Quantum Max Cut on a graph with 8 vertices and 12 edges

On 8 qubits, hᵢⱼ = (1 − SWAPᵢⱼ)/2 projects on a singlet. Bound the top eigenvalue λ of Σ hᵢⱼ over the 12 edges 1–2, 1–7, 2–3, 2–4, 3–4, 3–6, 4–5, 5–6, 5–7, 6–7, 6–8, 7–8.

Bounds are rounded outwards (lower ones down, upper ones up). Percentages come from the printed bounds, and the share of λ that the matching achieves is rounded down.

Any state's score bounds λ from below. A maximum cut, {1,3,5,8} | {2,4,6,7}, misses 2–4, 6–7, and scores 10/2 as a product state. Singlets on the matching 1–7, 2–3, 4–5, 6–8 leave 1/4 on the other edges, and score 4 + 8/4 = 6.

From above, a star of d edges has Σh ≤ (d+1)/2, so the positive parts of 2⟨h⟩ − 1 form a fractional matching. Its dual, yᵢ + yⱼ ≥ 1 with y = 1 on {2,4,6,7} (0 elsewhere), gives λ ≤ (12 + 4)/2 = 8.

Squares of Hermitian operators are nonnegative, and expand by h² = h and {hᵢⱼ, hᵢₖ} = (hᵢⱼ + hᵢₖ − hⱼₖ)/2.
  (7 − 5h₁₂ − 4h₁₇)² = 49 − 35h₁₂ − 30h₁₇ − 10h₂₇, weight 20
  (8 − 5h₁₂ − 3h₂₃ − 4h₂₄)² = 64 − 37.5h₁₂ − 25.5h₂₃ − 32h₂₄ − 7.5h₁₃ − 10h₁₄ − 6h₃₄, weight 6
  (8 − 3h₂₃ − 4h₃₄ − 5h₃₆)² = 64 − 25.5h₂₃ − 32h₃₄ − 37.5h₃₆ − 6h₂₄ − 7.5h₂₆ − 10h₄₆, weight 7
  (6 − 3h₂₄ − 2h₃₄ − 4h₄₅)² = 36 − 18h₂₄ − 13h₃₄ − 22h₄₅ − 3h₂₃ − 6h₂₅ − 4h₃₅, weight 7
  (8 − 5h₄₅ − 3h₅₆ − 4h₅₇)² = 64 − 37.5h₄₅ − 25.5h₅₆ − 32h₅₇ − 7.5h₄₆ − 10h₄₇ − 6h₆₇, weight 21
  (6 − 4h₃₆ − 2(h₅₆ + h₆₈) − h₆₇)² = 36 − 22h₃₆ − 13(h₅₆ + h₆₈) − 7h₆₇ − 4(h₃₅ + h₃₈) − 2(h₃₇ + h₅₈) − (h₅₇ + h₇₈), weight 30
  (6 − 3h₁₇ − 2h₅₇ − h₆₇ − 4h₇₈)² = 36 − 16.5h₁₇ − 12h₅₇ − 6.5h₆₇ − 20h₇₈ − 3h₁₅ − 1.5h₁₆ − 6h₁₈ − h₅₆ − 4h₅₈ − 2h₆₈, weight 20
  (3 − 2(h₂₃ + h₂₄ + h₃₄))² = 9 − 6(h₂₃ + h₂₄ + h₃₄), weight 98
  (3 − 2(h₆₇ + h₆₈ + h₇₈))² = 9 − 6(h₆₇ + h₆₈ + h₇₈), weight 85
The weighted sum is ≥ 0, with constant 20×49 + 6×64 + 7×64 + 7×36 + 21×64 + 30×36 + 20×36 + 98×9 + 85×9 = 6855. Dropping non-edges, each coefficient of −h should reach 941:
  1–2: 20×35 + 6×37.5 = 925, short by 16
  1–7: 20×30 + 20×16.5 = 930, short by 11
  2–3: 6×25.5 + 7×25.5 + 7×3 + 98×6 = 940.5, short by 0.5
  2–4: 6×32 + 7×6 + 7×18 + 98×6 = 948
  3–4: 6×6 + 7×32 + 7×13 + 98×6 = 939, short by 2
  3–6: 7×37.5 + 30×22 = 922.5, short by 18.5
  4–5: 7×22 + 21×37.5 = 941.5
  5–6: 21×25.5 + 30×13 + 20×1 = 945.5
  5–7: 21×32 + 30×1 + 20×12 = 942
  6–7: 21×6 + 30×7 + 20×6.5 + 85×6 = 976
  6–8: 30×13 + 20×2 + 85×6 = 940, short by 1
  7–8: 30×1 + 20×20 + 85×6 = 940, short by 1
Since h ≤ 1, λ ≤ (6855 + 50)/941 < 7.3380.

Diagonalization certifies 6.83935 ≤ λ ≤ 6.83936. Measured from the lower end, the stars are 17% off and these squares 7.3%. At level k of a hierarchy, a semidefinite program finds the best sum of squares of degree-k polynomials in Paulis or swaps:
  Pauli level 1 (28 moments): λ ≤ 9.0991, 33% off
  swap level 1 (238 moments): λ ≤ 6.9209, 1.2% off
  Pauli level 2 (238 moments, 0.1 s): λ ≤ 6.8479, 0.13% off
  swap level 1 plus products of two edges (604 moments, 0.5 s): λ ≤ 6.83936, <0.001% off

Uncertified ⟨h⟩ at swap level 1 (in brackets, the top eigenstate): 0.84 (0.88) on 1–2, 0.58 (0.56) on 1–7, 0.52 (0.46) on 2–3, 0.24 (0.17) on 2–4, 0.65 (0.71) on 3–4, 0.71 (0.69) on 3–6, 0.76 (0.74) on 4–5, 0.59 (0.63) on 5–6, 0.56 (0.54) on 5–7, 0.10 (0.06) on 6–7, 0.63 (0.62) on 6–8, 0.75 (0.78) on 7–8. The relaxation puts 7.516 on the 21 pairs within {2…8}, where a total spin ≥ 1/2 allows (7 − 1)(7 + 3)/8 = 7.5. That constraint alone gives 6.9193, closing 2% of the gap.

Total spin 4 scores 0. For each lower total spin S, the top eigenvalue, and its bound from swap level 1 with ⟨hS²⟩ = S(S+1)⟨h⟩ imposed:
  S = 3, irrep [7,1], dimension 8 − 1 = 7: 2.751; bound 2.800
  S = 2, irrep [6,2], dimension 28 − 8 = 20: 4.897; bound 5.007
  S = 1, irrep [5,3], dimension 56 − 28 = 28: 6.202; bound 6.400
  S = 0, irrep [4,4], dimension 70 − 56 = 14: 6.839; bound 6.894
Only S = 0 has a bound reaching λ.

By the printed squares alone, the matching achieves 6/7.3380 ≥ 81.7% of λ.